Weighted clusters for a compass–Heisenberg-type model on the bond-decorated hyperhoneycomb lattice, K = (1, 1, 1), J = −0.3

Spins 1/2 with Pauli matrices σ = (X, Y, Z) sit on the infinite hyperhoneycomb lattice with an extra site on every bond. Its 3D cell has ten sites (A1 to A4, B1, B2, C1 to C4), and C2(0,1,0) is C2 shifted by (0,1,0) cells. Each cell's twelve bonds form three symmetry classes:
class 1, K₁ = 1: x-bonds A1–B1, A2–B2; y-bonds A3–B1, A4–B2 (making three-site paths)
class 2, K₂ = 1: x-bonds A1–C2(0,1,0), A2–C1; y-bonds A3–C3(0,0,1), A4–C4(1,0,−1) (making dimers)
class 3, K₃ = 1: x-bonds A3–C4, A4–C3; y-bonds A1–C1, A2–C2 (making dimers)
H = Σ K σᵞᵢσᵞⱼ + J Σ σᵢ·σⱼ counts each bond once, with J = −0.3. Here γ is the bond's own axis. Bound the ground-state energy per site, e.

Bounds are rounded outwards (lower ones down, upper ones up). Unless stated otherwise, gaps and percentages come from the printed numbers.

Let k₁, k₂, k₃ be the means of ⟨σᵞσᵞ⟩ over each class and c₁, c₂, c₃ those of ⟨σ·σ⟩ over each class. Then e = 0.4 k₁ + 0.4 k₂ + 0.4 k₃ − 0.12 c₁ − 0.12 c₂ − 0.12 c₃. A symmetry that permutes the bonds' axes permutes X, Y and Z with them, by a rotation that includes time reversal if the permutation is odd. One bond is diagonal in Bell states, with levels −0.1, −1.3, 0.7, 0.7. Term by term, e ≥ −(6/5) × 1.3 = −1.5600.

Any state bounds e from above. These repeat a unit along the given cell vectors, perhaps with commuting or disjoint gates on top, so that interval arithmetic can evaluate them on the infinite lattice.
optimized unit | repeated by | e ≤
ten unentangled spins | (1,0,0) (0,1,0) (0,0,1) | −0.6154
ten spins with 12 commuting gates exp(−iθSᶻSᶻ), one a bond, in local axes | (1,0,0) (0,1,0) (0,0,1) | −0.8075
one 11-site and one 9-site cluster | (1,1,0) (1,0,−1) (1,−1,0) | −0.7944
one 11-site and one 9-site cluster joined by four 4-site gates | (1,1,0) (1,0,−1) (1,−1,0) | −0.8285

For Anderson's cluster bound, spread one cell's total couplings, 4 for k₁, 4 for k₂, 4 for k₃, −1.2 for c₁, −1.2 for c₂ and −1.2 for c₃, over the matching terms in a cluster, to make an operator W. Averaged over its symmetry copies, ⟨W⟩ = 10e in the ground state, so e ≥ λ/10 for its lowest eigenvalue λ. The weights can be tuned, and other terms added with weights that cancel over equivalent places, since neither changes that average. These are four of 34 clusters tried with tuned weights, each the best trade-off of bound and simplicity in its size range, except IV, picked as a weaker contrast:
I, A1 with its three neighbours and two further sites: A1, C1, C2(0,1,0), B1, A2, A3
II, C1 with its two neighbours and five further sites: C1, A1, A2, C2(0,1,0), B1, B2, C2, A4
III, B1 with its two neighbours and eight further sites: B1, A1, A3, C2(0,1,0), C3(0,0,1), C1, C4, A2, A4(−1,0,1), A2(0,1,0), A4(0,0,1)
IV, A1 with its three neighbours and seven further sites: A1, C1, C2(0,1,0), B1, A2, A3, A2(0,1,0), B2, C3(0,0,1), C4, B2(0,1,0)

The table has certified lower bounds on e, with the number of free weights in brackets. The gap is from a row's best bound to the best trial state's energy, relative to that energy's magnitude, 0.8285.
cluster | sites | bonds by class | equal weights | tuned weights | added pair terms | added four-site terms | gap | seconds
I | 6 | 2+2+1 | −0.9928 | −0.8972 (4) | −0.8965 (9) | none free | 8.2% | 0.2
II | 8 | 3+2+2 | −0.9362 | −0.8778 (8) | −0.8675 (26) | not run | 4.7% | 0.5
III | 11 | 2+4+4 | −0.9671 | −0.8665 (4) | −0.8655 (11) | not run | 4.5% | 3
IV | 11 | 4+3+3 | −0.9208 | −0.8703 (14) | −0.8570 (67) | not run | 3.4% | 20
On IV, tuned weights close 55% of the gap from −0.9208 and added pair terms 14%.

Number the sites of III from 1 to 11. Each row's terms share its weight evenly.
for | terms | equal weight | mean in a ground state of that W | tuned weight
k₁ | 1–2, 1–3 | 4 | −0.666 | 4
k₂ | 2–4, 3–5 | 2 | −0.418 | 3.4
k₂ | 6–8, 7–9 | 2 | −0.888 | 0.6
k₃ | 2–6, 3–7 | 2 | −0.374 | 3.4
k₃ | 4–10, 5–11 | 2 | −0.875 | 0.6
c₁ | 1–2, 1–3 | −1.2 | 0.522 | −1.2
c₂ | 2–4, 3–5 | −0.6 | 0.167 | −1.1
c₂ | 6–8, 7–9 | −0.6 | 0.850 | −0.1
c₃ | 2–6, 3–7 | −0.6 | 0.241 | −1
c₃ | 4–10, 5–11 | −0.6 | 0.859 | −0.2
Equal weights let k₃ be −0.875 on 4–10 but −0.374 on the equivalent 2–6. Tuning gives these two terms the weights 0.30 and 1.7, and both means become −0.576 in a mixture of the tuned W's lowest states. With these rounded weights, interval Cholesky factorization proves W ≥ −8.6674, so e ≥ −0.8668. The table's −0.8665 comes from a separate certificate, with the weights tuned to seven decimals.

That optimum still tells apart operators that the lattice makes equivalent. Added terms equalize the sets (a) and (b) in turn, each the best of up to four tried, using two of the seven further free weights.
set | added terms | mean just before its turn | weight
(a) | Z₂Z₆, Z₃Z₇ | 0.429 | 0.3
(a) | Z₄Z₁₀, Z₅Z₁₁ | 0.401 | −0.3
(b) | X₃X₅, Y₂Y₄ | 0.550 | −0.3
(b) | X₇X₉, Y₆Y₈ | 0.577 | 0.3
The ten earlier weights are now 4, 3.3, 0.7, 3.7, 0.3, −1.2, −0.9, −0.3, −1.1, −0.1. With this rounding, W ≥ −8.6567, so e ≥ −0.8657, a gain of 0.0011. With unrounded weights, the two steps bring 51% and 49% of the gain. The table's −0.8655 comes from a separate certificate, with all eleven free weights tuned to seven decimals.

The best lower bound is the table's entry for IV with added pair terms, whose certificate isn't printed. So −0.8570 ≤ e ≤ −0.8285, which is 0.2131 to 0.2416 below the unentangled state's −0.6154. Diagonalizing 10 sites with periods (1,0,0) (0,1,0) (0,0,1) gives an uncertified −0.8676, which the lower bound rules out for the infinite lattice.
uncertified mean | optimum of cluster IV | best trial state | difference × coefficient in e
k₁ | −0.6215 | −0.6084 | 0.0052
k₂ | −0.6584 | −0.6223 | 0.0144
k₃ | −0.5573 | −0.5389 | 0.0074
c₁ | 0.2578 | 0.2869 | −0.0035
c₂ | 0.2592 | 0.2805 | −0.0026
c₃ | 0.5004 | 0.4385 | 0.0074
The last column adds up to 0.0283, which differs from cluster IV's gap of 0.0285 owing to rounding.

Retuning cluster III, without added terms, at other values of J gives these bounds, beside some of its uncertified means:
J | e ≥ | c₁ | c₂ | c₃
−0.9 | −1.3141 | 0.81 | 0.86 | 0.80
−0.7 | −1.1265 | 0.71 | 0.77 | 0.71
−0.5 | −0.9712 | 0.50 | 0.56 | 0.56
−0.1 | −0.7983 | 0.01 | 0.04 | 0.55
0.1 | −0.9534 | −1.30 | −1.53 | −1.59
0.5 | −1.6921 | −1.46 | −1.62 | −1.64
Used as a trial state at another J, the original ground state has energy e + (0.4 c₁ + 0.4 c₂ + 0.4 c₃)(J + 0.3), which can't be below that row's bound. Since e ≤ −0.8285, J = −0.1 gives 0.4 c₁ + 0.4 c₂ + 0.4 c₃ ≥ (−0.7983 + 0.8285)/0.2 ≥ 0.151 and J = −0.5 gives 0.4 c₁ + 0.4 c₂ + 0.4 c₃ ≤ (−0.9712 + 0.8285)/(−0.2) ≤ 0.714.